Ground-state bootstrap of coupled anharmonic modes

On the whole of ℝ², with ħ = 1, H = ½(p_x² + p_y²) + V and
  V = 2x² + 0.25x⁴ + 0.5y⁴ − 0.5x³ + 0.25xy − 0.5xy².
Bound the ground energy E₀ on both sides.

Bounds, including derived ones, are rounded outwards (lower ones down, upper ones up). Widths, growth factors and percentages come from the printed numbers, and keep two significant digits.

The partial derivatives of V are
  V_x = x³ − 1.5x² − 0.5y² + 4x + 0.25y
  V_y = 2y³ − xy + 0.25x
Stationarity, ⟨[H, O]⟩ = 0, gives
  O = xp_x: ⟨p_x²⟩ = ⟨x⁴⟩ − 1.5⟨x³⟩ − 0.5⟨xy²⟩ + 4⟨x²⟩ + 0.25⟨xy⟩
  O = yp_y: ⟨p_y²⟩ = 2⟨y⁴⟩ − ⟨xy²⟩ + 0.25⟨xy⟩
  O = p_x: ⟨x³⟩ − 1.5⟨x²⟩ − 0.5⟨y²⟩ + 4⟨x⟩ + 0.25⟨y⟩ = 0
  O = p_y: 2⟨y³⟩ − ⟨xy⟩ + 0.25⟨x⟩ = 0
So E₀ = ⟨ε⟩, with ε = 0.75x⁴ + 1.5y⁴ − 1.25x³ − 1.25xy² + 4x² + 0.5xy.

Every state has ⟨O†O⟩ ≥ 0, and the ground state also has ⟨O†[H, O]⟩ ≥ 0, as O cannot lower its energy. For O = ∂_x + W, with a polynomial W, these are ⟨P⟩ ≥ 0 and ⟨N⟩ ≥ 0, where
  P = xV_x + W² − W_x, N = ½V_xx − 2WV_x + 0.5|∇W|², and likewise in the other variables.

From below:
  O = ∂_x − 0.1 + 2x + 0.1y − 0.2x² − 0.2y²: P₁ = 1.04x⁴ + 0.08x²y² + 0.04y⁴ − 2.3x³ − 0.04x²y − 1.3xy² − 0.04y³ + 8.04x² + 0.65xy + 0.05y² − 0.02y − 1.99
  O = ∂_y + 0.1x + 0.9y: P₂ = 2y⁴ − xy² + 0.01x² + 0.43xy + 0.81y² − 0.9
  ε − 0.5P₁ − 0.5P₂ = 0.23x⁴ − 0.04x²y² + 0.48y⁴ − 0.1x³ + 0.02x²y − 0.1xy² + 0.02y³ − 0.025x² − 0.04xy − 0.43y² + 0.01y + 1.445
This equals 1.3 + vᵀGv, where the positive pivots of G's Gaussian elimination show that it is a sum of squares:
  v = (y², x², y, x, 1), G = [0.48, −0.02, 0.01, −0.05, −0.22; −0.02, 0.23, 0.01, −0.05, −0.047; 0.01, 0.01, 0.01, −0.02, 0.005; −0.05, −0.05, −0.02, 0.069, 0; −0.22, −0.047, 0.005, 0, 0.145], pivots ≈ 0.48, 0.23, 0.0093, 0.022, 0.0058
Hence E₀ ≥ 1.3.

From above:
  O = ∂_x + 2.1x: N₃ = −4.2x⁴ + 6.3x³ + 2.1xy² − 15.3x² − 1.05xy − 1.5x + 4.205
  O = ∂_y + 2.1y: N₄ = −8.4y⁴ + 4.2xy² − 1.05xy + 3y² − 0.5x + 2.205
  −ε − 0.26N₃ − 0.23N₄ − 0.05V_x + 0.01V_y = 0.342x⁴ + 0.432y⁴ − 0.438x³ − 0.262xy² + 0.02y³ + 0.053x² + 0.0045xy − 0.665y² + 0.3075x − 0.0125y − 1.60045
This equals −1.89 + vᵀGv:
  v = (y², x², y, x, 1), G = [0.432, 0, 0.01, −0.131, −0.334; 0, 0.342, 0, −0.219, −0.075; 0.01, 0, 0.003, 0.00225, −0.00625; −0.131, −0.219, 0.00225, 0.203, 0.15375; −0.334, −0.075, −0.00625, 0.15375, 0.28955], pivots ≈ 0.43, 0.34, 0.0028, 0.013, 0.014
Hence E₀ ≤ 1.89.

Give weight 1 to x and y and weight 2 to each momentum. Both conditions, for all O up to a total weight, and stationarity, for products of two such O, form a semidefinite program in the moments. Its least and greatest ⟨H⟩ bound E₀, and its duals are checked exactly. The width between the bounds is relative to the zero-point energy, E₀ − min V ≈ 1.54.

constraints | free moments | lower | upper | width | seconds
⟨V⟩ with position moments only | 14 | −0.0001 | none | — | 0.02
weight 2, without ⟨O†[H, O]⟩ ≥ 0 | 11 | 1.34 | none | — | 0.03
weight 2 (8 operators) | 17 | 1.34 | 1.85 | 0.33 | 0.04
weight 3 (16 operators) | 35 | 1.5333 | 1.557 | 0.015 | 0.1
weight 4 (30 operators) | 52 | 1.5352357 | 1.53556 | 2.1×10⁻⁴ | 0.6
weight 5 (50 operators) | 85 | 1.53524397 | 1.53524443 | 3.0×10⁻⁷ | 3

Trial states give E₀ ≤ 1.5399 (Hartree product) and E₀ ≤ 1.53524399 (44 oscillator states a variable). The bootstrap's upper bound passes the first at weight 4.

With constraints left out at weight 4, each bound's distance from the opposite end of the best interval, [1.53524397, 1.53524399], grows by the factor in brackets:

restriction | lower | upper
no product of two momenta | 1.535162 (×9.9) | 1.53564 (×1.3)
no O above weight 2 mixes variables | 1.535199 (×5.4) | 1.5365 (×4.0)
⟨O†O⟩ only without momenta | 1.42 (×14000) | 1.556 (×66)
⟨O†O⟩ only to weight 3 | 1.5339 (×160) | 1.5416 (×20)
no O of weight 4 acts on x | 1.53508 (×20) | 1.5365 (×4.0)

The same constraints bound other means. The further columns are uncertified.

mean of | certified at weight 4 | a loose optimum at weight 2, without ⟨O†[H, O]⟩ ≥ 0 | Hartree product state
x | [0.11972, 0.11983] | 0.14 | 0.12
y | [−0.02265, −0.02206] | −0.020 | −0.016
x² | [0.25602, 0.25606] | 0.28 | 0.25
y² | [0.37344, 0.37422] | 0.53 | 0.37
xy | [−0.01707, −0.01699] | −0.028 | −0.0019
x⁴ | [0.19730, 0.19739] | 0.097 | 0.19
p_x² | [1.04282, 1.04287] | 0.98 | 1.05

The variance of y is at least 0.372, so the dipole sum rule makes its polarizability at least 4 × 0.372² ≥ 0.553. A Gaussian with variances 0.24 and 0.35, centred at (0.12, −0.01), gives E₀ ≤ 1.5537, above the best upper bound by 1.2% of the zero-point energy. The harmonic approximation min V + ½Σω, with min V ≈ −0.000070 and ω ≈ 0.21, 2.00, gives 1.10493, which is provably too low.